13 + 2 unequal charges on the sphere S² with the long-range repulsion −r

15 classical particles lie on the unit sphere in ℝ³: 13 of kind A with charge q = 1 and 2 of kind B with charge q = 3. A pair at chord distance r has the energy qq′ times −r. Enclose the lowest total energy E₀.

Bounds are rounded outwards (lower ones down, upper ones up). Unless stated otherwise, gaps come from the printed bounds.

With t = x·y = 1 − r²/2, two unit charges have f(t) = −(2 − 2t)^(1/2). The zonal polynomials of S² are P₁ = t, P₂ = (3t² − 1)/2, P₃ = (5t³ − 3t)/2, P₄ = (35t⁴ − 30t² + 3)/8, … By the addition theorem, Σ_ij z_i z_j P_k(t_ij) ≥ 0 for any weights z.

First take z = q. Then any h = Σ c_k P_k ≤ f with c₁, c₂, … ≥ 0 gives E₀ ≥ [361c₀ − 31h(1)]/2, as Σq = 19 and Σq² = 31. That is the Delsarte–Yudin problem for M = 361/31 ≈ 11.645 equal particles. If their low multipoles vanished, a particle's partners would have Σ t^j = M⟨t^j⟩ − 1, with the uniform average ⟨t^j⟩, that is −1, 2.8817, −1, 1.329, −1, … The best h of degree m touches f at the nodes t of their Gauss or Radau rule, with weights w, and proves 15.5 Σ w f. The table uses the unrounded t and w.
m | t (w) | f(t) | lower bound
1 | −0.094 (10.65) | −1.479 | −244.06
2 | −1 (2.57), 0.195 (8.07) | −2.000, −1.269 | −238.53
3 | −0.644 (4.94), 0.382 (5.7) | −1.813, −1.112 | −237.131
4 | −1 (0.94), −0.460 (4.78), 0.435 (4.92) | −2.000, −1.709, −1.063 | −236.942

A single h touches f at the same t for all pairs, whatever their charges. Instead give pairs of the kinds a and b their own h_ab = c_ab + Σ G_k[a, b] P_k ≤ f. If the matrices G_k are positive semidefinite, each multipole term T_k = ½ Σ_ij q_i q_j G_k[a_i, a_j] P_k(t_ij) is nonnegative, and E is a constant plus Σ_pairs qq′(f − h_ab) + Σ T_k. A certificate of degree 4, checked in interval arithmetic, is
h_AA = −1.34241 + 0.779 P₁ + 0.1597 P₂ + 0.0541 P₃ + 0.0158 P₄
h_AB = −1.35221 + 0.7512 P₁ + 0.1271 P₂ + 0.0271 P₃ + 0.0024 P₄
h_BB = −1.36387 + 0.7244 P₁ + 0.1012 P₂ + 0.0136 P₃ + 0.0004 P₄
The G_k pass an exact positivity test, with determinants 6.2×10⁻⁶, 7.2×10⁻⁶, 1.4×10⁻⁶, 5.6×10⁻⁷. The constant is qq′c_ab for each pair, less ½q² Σ_k G_k[a, a] for each particle:
E₀ ≥ 78 × (−1.34241) + 78 × (−1.35221) + 9 × (−1.36387) − 6.5 × 1.0086 − 9 × 0.8396 = −236.56749.

Semidefinite programs give the best certificates. The middle columns are the dual optimum's nearest shell with at least 0.05 partners, as t (partners), and are uncertified.
degree | A around A | A around B | B around B | lower bound | seconds
1 | −0.013 (12) | −0.15 (13) | −0.306 (1) | −243.87 | 0.05
2 | 0.309 (9.24) | 0.097 (9.6) | −0.144 (1) | −238.31 | 0.07
4 | 0.607 (5.21) | 0.221 (7.24) | −0.077 (1) | −236.559 | 0.2
5 | 0.644 (4.45) | 0.282 (6.02) | −0.034 (1) | −236.4360 | 0.1
6 | 0.661 (4.11) | 0.295 (5.49) | 0.012 (1) | −236.4046 | 0.2
10 | 0.663 (4.08) | 0.292 (5.53) | 0.016 (1) | −236.4039 | 0.2
18 | 0.664 (4.07) | 0.291 (5.54) | 0.016 (1) | −236.4039 | 0.5

The best of 800 numerical descents (point group C1) has its nearest pairs in these ranges (up to four in a row).
pairs | t (partners) | energy of all such pairs
A around A | 0.76 to 0.43 (4.15), 0.35 (0.15), 0.27 (0.15), 0.2 to −0.22 (4) | −104.37731
A around B | 0.39 to 0.28 (4.5), 0.21 to 0.16 (1), −0.28 to −0.3 (1), −0.37 to −0.47 (3) | −119.12360
B around B | −0.02 (1) | −12.87946
So −236.4039 ≤ E₀ ≤ −236.3803. Relative to the correlation energy (the 16.38 saved over random positions), the gap is 3.4% with a single h of degree 4, and with matrices 46% at degree 1, 12% at 2, 1.1% at 4, 0.34% at 5, 0.15% at 6, 0.14% at 10 and 0.14% at 18.

From unrounded values, the last gap comes from f − h on AA pairs (40%), f − h on AB pairs (15%), T₄ (11%), T₆ (11%) and other terms, each no larger (23% in all). In the degree-18 certificate, the top eigenvectors of G₁, G₂, …, times the charges, weight a B 2.87, 2.26, 1.21, −0.04 times as much as an A, against the charge ratio 3.